From D towards DQG, one inequality at a time: NCN⁺, (5e, 6o)

The model geometry is linear, with these bond lengths in Å: each C–N 1.23. H is the Coulomb Hamiltonian of 5 electrons in the 6 natural orbitals of a ²B₂g CASSCF/cc-pVTZ solution, with 7 inner orbitals (4 ag, 3 b₁u) kept full. This finite model is defined by its integrals in double precision, and its lower bounds say nothing about the continuum.

Orbitals (D2h labels; main atomic weights):
1 (b₃u): π(C–N); N 2p 53%, C 2p 46%
2 (b₂u): π(C–N); N 2p 52%, C 2p 47%
3 (b₂g): nonbonding π; N 2p 99%
4 (b₃g): nonbonding π; N 2p 97%
5 (b₃u): π*(C–N); C 2p 54%, N 2p 45%
6 (b₂u): π*(C–N); C 2p 51%, N 2p 47%

The determinant Φ with occupations |221000⟩ and unpaired spins up lies at −146.2387 hartree. E is H's lowest doublet eigenvalue, in millihartree (mEh) from there, and −E will be called the correlation energy. Starting from the D lower bound, how much does each short violated inequality of type Q or G buy?

Energy bounds are rounded outwards (lower ones down, upper ones up). The gaps and percentages that follow come from the printed numbers.

⟨H⟩ is linear in the one- and two-electron density matrices (the moments), so its minimum under conditions that every state obeys is a lower bound, here certified in interval arithmetic. The minimizing moments are called the optimum. With annihilators a, occupations n = a†a and their total N, ⟨B†B⟩ ≥ 0 for any linear combination B of monomials aa (D), a†a† (Q) or a†a (G). With S_z = S = 1/2, the sum rules are ⟨X(N↑ − 3)⟩ = ⟨X(N↓ − 2)⟩ = ⟨XS₊⟩ = 0 for X = 1 or a†a.

Full CI (51 ²B₂g functions) gives a state Ψ with the leading weights |221000⟩ 0.848, |201200⟩ 0.047, |112100⟩ 0.032, |121010⟩ 0.025, |210110⟩ 0.0092, |111011⟩ 0.0091 and occupations 1.899, 1.818, 1.026, 0.160, 0.072, 0.025. Another doublet lies only about 13 mEh higher, so an optimum may resemble a mixture of states more than Ψ. Ψ proves E ≤ −152.5 and is numerically exact, so a lower bound's gap to that is its own slack. D gives E ≥ −1240.7, a gap of 714% of the correlation energy, and DQG gives E ≥ −178.8 (17%, in 0.07 s). Each step below finds a few monomials that expose a violation in the last optimum, imposes the condition on all their combinations (a small block of its matrix), and minimizes again. Progress is given as a share of the way from D to DQG. Moments are uncertified, and those of the D optimum include the occupations 1.393, 1.418, 0.966, 0.966, 0.141, 0.116.

Step 1. The optimum violates G on orbitals 1, 2 [π(C–N)]. For B = a†₂↑a₁↓, B†B = n₁↓(1−n₂↑) = n₁↓ − n₁↓n₂↑ has the mean 0.056 in Ψ, but −0.978 in that optimum. Then E ≥ −1239.6, up by 1.1, and 0.1% of the way.

Step 2. The optimum violates G on orbitals 1, 2 [π(C–N)]. Take B₁ = a†₁↑a₂↓ and B₂ = a†₂↑a₁↓.
rounded mean of | Ψ | after step 1
B₁†B₁ = (1−n₁↑)n₂↓ = n₂↓ − n₁↑n₂↓ | 0.016 | 0.009
B₂†B₂ = n₁↓(1−n₂↑) = n₁↓ − n₁↓n₂↑ | 0.056 | 0.000
B₁†B₂ = a†₂↓a₁↑a†₂↑a₁↓ = −a†₂↑a†₂↓a₁↓a₁↑ | −0.008 | 0.978
In the last column B₂ has a mean square of about zero, which by Cauchy–Schwarz leaves no room for such a cross term. For B = B₁ − B₂, ⟨B†B⟩ = 0.009 + 0.000 − 2×0.978 = −1.947, against 0.088 in Ψ. Then E ≥ −1236.0, up by 3.6, and 0.4% of the way.

Step 3. The optimum violates G on orbitals 1, 2 [π(C–N)]. For B = a†₂↑a₁↑, B†B = n₁↑(1−n₂↑) = n₁↑ − n₁↑n₂↑ has the mean 0.090 in Ψ, but −0.690 in that optimum. Then E ≥ −1232.6, up by 3.4, and 0.8% of the way.

Step 4. The optimum violates G on orbitals 1, 2 [π(C–N)] and 3, 4 [nonbonding π]. Take B₁ = a†₄↑a₂↑ and B₂ = a†₁↑a₃↑.
rounded mean of | Ψ | after step 3
B₁†B₁ = n₂↑(1−n₄↑) = n₂↑ − n₂↑n₄↑ | 0.903 | 0.532
B₂†B₂ = (1−n₁↑)n₃↑ = n₃↑ − n₁↑n₃↑ | 0.023 | −0.031
B₁†B₂ = a†₂↑a₄↑a†₁↑a₃↑ = a†₁↑a†₂↑a₄↑a₃↑ | 0.001 | 0.866
The last column's −0.031 for B₂ is already impossible, and the cross term makes it worse. For B = B₁ − B₂, ⟨B†B⟩ = 0.532 − 0.031 − 2×0.866 = −1.231, against 0.924 in Ψ. Then E ≥ −1229.7, up by 2.9, and 1.0% of the way.

Step 5. The optimum violates G on orbitals 1, 2 [π(C–N)] and 3, 4 [nonbonding π]. Take B₁ = a†₃↑a₄↑ and B₂ = a†₁↑a₂↑.
rounded mean of | Ψ | after step 4
B₁†B₁ = (1−n₃↑)n₄↑ = n₄↑ − n₃↑n₄↑ | 0.008 | 0.070
B₂†B₂ = (1−n₁↑)n₂↑ = n₂↑ − n₁↑n₂↑ | 0.020 | −0.037
B₁†B₂ = a†₄↑a₃↑a†₁↑a₂↑ = a†₁↑a†₄↑a₃↑a₂↑ | 0.007 | −0.626
The last column's −0.037 for B₂ is already impossible, and the cross term makes it worse. For B = B₁ + B₂, ⟨B†B⟩ = 0.070 − 0.037 − 2×0.626 = −1.219, against 0.042 in Ψ. Then E ≥ −1221.3, up by 8.4, and 1.8% of the way.

Step 6. The optimum violates G on orbitals 1, 2 [π(C–N)] and 3, 4 [nonbonding π]. Take B₁ = a†₄↑a₃↓ and B₂ = a†₂↑a₁↓.
rounded mean of | Ψ | after step 5
B₁†B₁ = n₃↓(1−n₄↑) = n₃↓ − n₃↓n₄↑ | 0.029 | 0.110
B₂†B₂ = n₁↓(1−n₂↑) = n₁↓ − n₁↓n₂↑ | 0.056 | 0.065
B₁†B₂ = a†₃↓a₄↑a†₂↑a₁↓ = a†₂↑a†₃↓a₄↑a₁↓ | 0.027 | −0.970
In the last column the cross term's size exceeds the Cauchy–Schwarz limit √(0.110×0.065) = 0.085. For B = B₁ + B₂, ⟨B†B⟩ = 0.110 + 0.065 − 2×0.970 = −1.765, against 0.139 in Ψ. Then E ≥ −1218.1, up by 3.2, and 2.1% of the way.

Step 7. The optimum violates G on orbitals 1, 2 [π(C–N)] and 3, 4 [nonbonding π]. Take B₁ = a†₄↑a₂↑ and B₂ = a†₃↑a₁↑.
rounded mean of | Ψ | after step 6
B₁†B₁ = n₂↑(1−n₄↑) = n₂↑ − n₂↑n₄↑ | 0.903 | 0.053
B₂†B₂ = n₁↑(1−n₃↑) = n₁↑ − n₁↑n₃↑ | 0.032 | −0.053
B₁†B₂ = a†₂↑a₄↑a†₃↑a₁↑ = −a†₂↑a†₃↑a₄↑a₁↑ | −0.007 | 0.628
The last column's −0.053 for B₂ is already impossible, and the cross term makes it worse. For B = B₁ − B₂, ⟨B†B⟩ = 0.053 − 0.053 − 2×0.628 = −1.256, against 0.949 in Ψ. Then E ≥ −1185.0, up by 33.1, and 5.2% of the way.

Step 8. The optimum violates G on orbitals 2 [π(C–N)] and 4 [nonbonding π]. Take B₁ = a†₄↑a₂↓ and B₂ = a†₂↑a₄↓.
rounded mean of | Ψ | after step 7
B₁†B₁ = n₂↓(1−n₄↑) = n₂↓ − n₂↓n₄↑ | 0.887 | 0.342
B₂†B₂ = (1−n₂↑)n₄↓ = n₄↓ − n₂↑n₄↓ | 0.058 | 0.227
B₁†B₂ = a†₂↓a₄↑a†₂↑a₄↓ = −a†₂↑a†₂↓a₄↓a₄↑ | 0.214 | 0.899
In the last column the cross term's size exceeds the Cauchy–Schwarz limit √(0.342×0.227) = 0.279. For B = B₁ − B₂, ⟨B†B⟩ = 0.342 + 0.227 − 2×0.899 = −1.229, against 0.517 in Ψ. Then E ≥ −1129.5, up by 55.5, and 10% of the way.

Step 9. The optimum violates G on orbitals 1 [π(C–N)] and 3 [nonbonding π]. Take B₁ = a†₁↓a₃↓ and B₂ = a†₃↑a₁↑.
rounded mean of | Ψ | after step 8
B₁†B₁ = (1−n₁↓)n₃↓ = n₃↓ − n₁↓n₃↓ | 0.055 | 0.363
B₂†B₂ = n₁↑(1−n₃↑) = n₁↑ − n₁↑n₃↑ | 0.032 | 0.086
B₁†B₂ = a†₃↓a₁↓a†₃↑a₁↑ = a†₃↑a†₃↓a₁↓a₁↑ | −0.002 | −0.687
In the last column the cross term's size exceeds the Cauchy–Schwarz limit √(0.363×0.086) = 0.177. For B = B₁ + B₂, ⟨B†B⟩ = 0.363 + 0.086 − 2×0.687 = −0.925, against 0.083 in Ψ. Then E ≥ −1122.6, up by 6.9, and 11% of the way.

Step 10. The optimum violates G on orbitals 1, 2 [π(C–N)] and 3, 4 [nonbonding π]. Take B₁ = a†₄↓a₂↓ and B₂ = a†₃↑a₁↑.
rounded mean of | Ψ | after step 9
B₁†B₁ = n₂↓(1−n₄↓) = n₂↓ − n₂↓n₄↓ | 0.910 | 0.366
B₂†B₂ = n₁↑(1−n₃↑) = n₁↑ − n₁↑n₃↑ | 0.032 | 0.123
B₁†B₂ = a†₂↓a₄↓a†₃↑a₁↑ = −a†₂↓a†₃↑a₄↓a₁↑ | −0.007 | 0.892
In the last column the cross term's size exceeds the Cauchy–Schwarz limit √(0.366×0.123) = 0.212. For B = B₁ − B₂, ⟨B†B⟩ = 0.366 + 0.123 − 2×0.892 = −1.295, against 0.956 in Ψ. Then E ≥ −1115.5, up by 7.1, and 12% of the way.

Some later steps, taken in the same way:
step | type | the block's lowest eigenvalue | E ≥ | of the way | gap over −E
15 | Q | −0.35 | −1006.7 | 22% | 560%
20 | G | −0.26 | −945.7 | 28% | 520%
30 | Q | −0.14 | −841.8 | 38% | 452%
40 | Q | −0.15 | −771.9 | 44% | 406%

At step 10, withdrawing the block of step 1, 2, 3, 4, 5, 6, 7, 8, 9 or 10 would cost under 0.1, 5.2, under 0.1, 21.3, 69.6, 71.5, 14.9, 60.0, 12.0 or 7.1 mEh. After step 40, the whole matrices still have an eigenvalue of −0.25 in Q and −1.3 in G.